The order of the low levels of BH⁴⁺ at R = 0.8 bohr

Two electrons move in the continuum around fixed nuclei: B and H are a distance R apart, where R = 0.8. In atomic units Ĥ = h₁ + h₂ + 1/r₁₂, with h = −∇²/2 − 5/r_B − 1/r_H. Energies omit the nuclear repulsion, 5/0.8 = 6.25. The point group is C∞v, of whose rotations about the z axis only multiples of 45° are used to sort the states. Levels are numbered 1¹Σ⁺, 2¹Σ⁺, … in each sector. How much of their order can be proved?

Bounds are rounded outwards (lower ones down, upper ones up). Gaps come from the printed numbers.

The states of h below −0.93 are counted by the eigenvalues above 1 of its Birman–Schwinger kernel. Expanding that in 1300 Sturmians, with a bound on the rest, shows that eigenvalue number 31 is at most 0.898, so there are only 30: 10×σ + 6×π + 3×δ + φ. Gaussian orbitals |i⟩ approximate those, and 3×π + 5×σ + δ more allow for correlation. Bounds on their residuals prove h ≥ Σ eᵢ|i⟩⟨i| − 0.93(1 − P), where P projects on all 43. These are the main ones used below, with their radius about the centre of charge, their mean inverse distance from each kind of centre (which shows where they sit) and their e:

orbital | √⟨r²⟩ | ⟨1/r_B⟩ | ⟨1/r_H⟩ | e
1σ | 0.367 | 5.00 | 1.27 | −13.760
2σ | 0.927 | 1.42 | 1.94 | −4.813
1π | 1.01 | 1.33 | 0.98 | −4.060
3σ | 1.24 | 1.31 | 0.71 | −3.812
4σ | 1.8 | 0.73 | 0.81 | −2.105
5σ | 2.2 | 0.64 | 0.75 | −2.062
2π | 1.9 | 0.67 | 0.69 | −2.020
1δ | 1.9 | 0.64 | 0.58 | −1.936
3π | 2.4 | 0.62 | 0.51 | −1.869
6σ | 2.6 | 0.60 | 0.41 | −1.781

Without repulsion a configuration has its bare energy, the sum of its e. A state with an electron outside P is only known to lie above −13.760 − 0.93 = −14.690, a ceiling on every bound from these orbitals. Bazley's projection restores part of the repulsion: by Cauchy–Schwarz, 1/r₁₂ is at least the operator that is (Q r₁₂ Q)⁻¹ on a set Q of configurations and 0 elsewhere, so that replacement lowers every level. Here Q holds all 1849 products, and the true Ĥ in the same space gives upper bounds (30 s). Each gap is relative to the level's distance below the one-electron ion at −13.759.

level | leading configuration (uncertified) | its bare energy | lower | upper | gap
1¹Σ⁺ | (1σ)² 98% | −13.760 − 13.760 = −27.520 | −24.744 | −24.542 | 1.9%
1³Σ⁺ | 1σ 2σ 98% | −13.760 − 4.813 = −18.573 | −17.454 | −17.437 | 0.46%
2¹Σ⁺ | 1σ 2σ 96% | −13.760 − 4.813 = −18.573 | −17.290 | −17.235 | 1.6%
1³Π | 1σ 1π 97% | −13.760 − 4.060 = −17.820 | −16.704 | −16.691 | 0.44%
1¹Π | 1σ 1π 95% | −13.760 − 4.060 = −17.820 | −16.599 | −16.566 | 1.2%
2³Σ⁺ | 1σ 3σ 97% | −13.760 − 3.812 = −17.572 | −16.593 | −16.583 | 0.35%
3¹Σ⁺ | 1σ 3σ 94% | −13.760 − 3.812 = −17.572 | −16.467 | −16.432 | 1.3%
3³Σ⁺ | 1σ 5σ 84% | −13.760 − 2.062 = −15.822 | −15.287 | −15.270 | 1.1%
4¹Σ⁺ | 1σ 5σ 91% | −13.760 − 2.062 = −15.822 | −15.250 | −15.220 | 2.1%
4³Σ⁺ | 1σ 4σ 83% | −13.760 − 2.105 = −15.865 | −15.222 | −15.201 | 1.5%
5¹Σ⁺ | 1σ 4σ 91% | −13.760 − 2.105 = −15.865 | −15.217 | −15.191 | 1.8%
2³Π | 1σ 2π 93% | −13.760 − 2.020 = −15.780 | −15.179 | −15.161 | 1.3%
2¹Π | 1σ 2π 92% | −13.760 − 2.020 = −15.780 | −15.173 | −15.153 | 1.4%
1³Δ | 1σ 1δ 94% | −13.760 − 1.936 = −15.696 | −15.121 | −15.103 | 1.3%
1¹Δ | 1σ 1δ 94% | −13.760 − 1.936 = −15.696 | −15.120 | −15.101 | 1.4%
3³Π | 1σ 3π 91% | −13.760 − 1.869 = −15.629 | −15.094 | −15.081 | 0.98%
3¹Π | 1σ 3π 86% | −13.760 − 1.869 = −15.629 | −15.068 | −15.047 | 1.6%
5³Σ⁺ | 1σ 6σ 91% | −13.760 − 1.781 = −15.541 | −15.052 | −15.038 | 1.1%

The same calculation puts every other level at −15.018 or above, so exactly 5·1 + 4·2 + 5·3 + 4·6 = 52 states lie lower, counting each level's spin and spatial degeneracy. The proved order is 1¹Σ⁺ < 1³Σ⁺ < 2¹Σ⁺ < 1³Π < {1¹Π, 2³Σ⁺} < 3¹Σ⁺ < 3³Σ⁺ < {4¹Σ⁺, 4³Σ⁺, 5¹Σ⁺} < {2³Π, 2¹Π} < {1³Δ, 1¹Δ} < 3³Π < {3¹Π, 5³Σ⁺}, with chains of overlapping enclosures in braces. Within braces, 4¹Σ⁺ lies below 5¹Σ⁺. Repulsion puts 4¹Σ⁺ below 5¹Σ⁺, although 1σ 5σ starts 0.043 above 1σ 4σ.

Separate Temple–Lehmann bounds with correlated Gaussians narrow 1¹Σ⁺ to [−24.5511759, −24.5511604], 1³Σ⁺ to [−17.44169, −17.441365], 2¹Σ⁺ to [−17.24414, −17.24385], 1³Π to [−16.69375, −16.69251], 1¹Π to [−16.569770, −16.569473], 2³Σ⁺ to [−16.58519, −16.58480] and 3¹Σ⁺ to [−16.43603, −16.43566]. That sharpens the order to 1¹Σ⁺ < 1³Σ⁺ < 2¹Σ⁺ < 1³Π < 2³Σ⁺ < 1¹Π < 3¹Σ⁺ < 3³Σ⁺ < {4¹Σ⁺, 4³Σ⁺, 5¹Σ⁺} < {2³Π, 2¹Π} < {1³Δ, 1¹Δ} < 3³Π < {3¹Π, 5³Σ⁺}. Within braces, 4¹Σ⁺ lies below 5¹Σ⁺.

Where one configuration makes up at least half of both a triplet and a singlet of the same symmetry, the best of these enclosures test Hund's rule. The means are those of the pure configuration in each spin:

configuration | levels | ⟨r₁₂⟩ | ⟨1/r₁₂⟩ | singlet − triplet | lower level
1σ 2σ | 1³Σ⁺, 2¹Σ⁺ | 1.00, 0.942 | 1.18, 1.43 | [0.197225, 0.19784] | triplet
1σ 1π | 1³Π, 1¹Π | 1.01, 0.951 | 1.19, 1.39 | [0.122740, 0.124277] | triplet
1σ 3σ | 2³Σ⁺, 3¹Σ⁺ | 1.15, 1.13 | 1.03, 1.25 | [0.14877, 0.14953] | triplet
1σ 5σ | 3³Σ⁺, 4¹Σ⁺ | 2.12, 2.12 | 0.585, 0.634 | [0.020, 0.067] | triplet
1σ 4σ | 4³Σ⁺, 5¹Σ⁺ | 1.73, 1.73 | 0.703, 0.732 | [−0.016, 0.031] | undecided
1σ 2π | 2³Π, 2¹Π | 1.81, 1.80 | 0.661, 0.674 | [−0.012, 0.026] | undecided
1σ 1δ | 1³Δ, 1¹Δ | 1.85, 1.85 | 0.633, 0.637 | [−0.017, 0.020] | undecided
1σ 3π | 3³Π, 3¹Π | 2.23, 2.22 | 0.579, 0.627 | [0.013, 0.047] | triplet